Ground state of 5 logarithmic charges on the interval (0, 1) beside 2 fixed charges

5 classical unit charges move on the interval (0, 1), with the pair energy −ln|x − x′|. Each also has the energy U(x) = −(3/2) ln|x| − 2 ln|x − 1|, from a charge 3/2 fixed at 0 and a charge 2 fixed at 1. Find the lowest energy E₀, and how close small clusters come to it from below.

Bounds are rounded outwards (lower ones down, upper ones up). Gaps come from the printed bounds.

With the order fixed, every term is convex, so the energy lies above its tangent plane and a stationary point is that sector's minimum. Following Stieltjes, let y = Π(x − x_i). The force on x_i from the other mobile charges is y″/(2y′), and must equal U′ = −(3/2)/x − 2/(x − 1). So (x² − x)y″ + (7x − 3)y′ vanishes at all 5 zeros of y, and is a multiple of y. The leading power fixes the factor as 55.

The operator acts as x ↦ 7x − 3, x² ↦ 16x² − 8x, x³ ↦ 27x³ − 15x², x⁴ ↦ 40x⁴ − 24x³, x⁵ ↦ 55x⁵ − 35x⁴. Matching powers from the top, each coefficient is the one before times −7/3, −6/7, −5/13, −1/6, −3/55, so y is proportional to the shifted Jacobi polynomial 429x⁵ − 1001x⁴ + 858x³ − 330x² + 55x − 3, with zeros at 0.104, 0.262, 0.459, 0.663, 0.845.

The energy needs only symmetric functions. The discriminant Π(x_i − x_j)² is 2¹²·3⁻⁵·11⁻⁴·13⁻⁶, while |y(0)| = 11⁻¹·13⁻¹ and |y(1)| = 2³·3⁻¹·11⁻¹·13⁻¹. So
E₀ = −12 ln 2 + 4.5 ln 3 + 5.5 ln 11 + 6.5 ln 13,
which lies between 26.486583 and 26.486584.

Cluster bounds, for comparison. Averaging over all subsets of m charges, E is 20/(m(m − 1)) times the mean energy of a subset in the weaker field tU, with t = (m − 1)/4. The same equation gives a subset's minimum. The last column is the gap per pair, relative to the unit coupling.
m | t | polynomial | best positions | minimum | factor | lower bound | gap
2 | 1/4 | 165x² − 154x + 21 | 0.166, 0.768 | 2.10117 | 10 | 21.011 | 55%
3 | 1/2 | 715x³ − 1001x² + 385x − 35 | 0.132, 0.459, 0.81 | 7.23078 | 10/3 | 24.102 | 24%
4 | 3/4 | 250305x⁴ − 467236x³ + 290598x² − 68068x + 4641 | 0.114, 0.33, 0.591, 0.831 | 15.34719 | 5/3 | 25.578 | 9.1%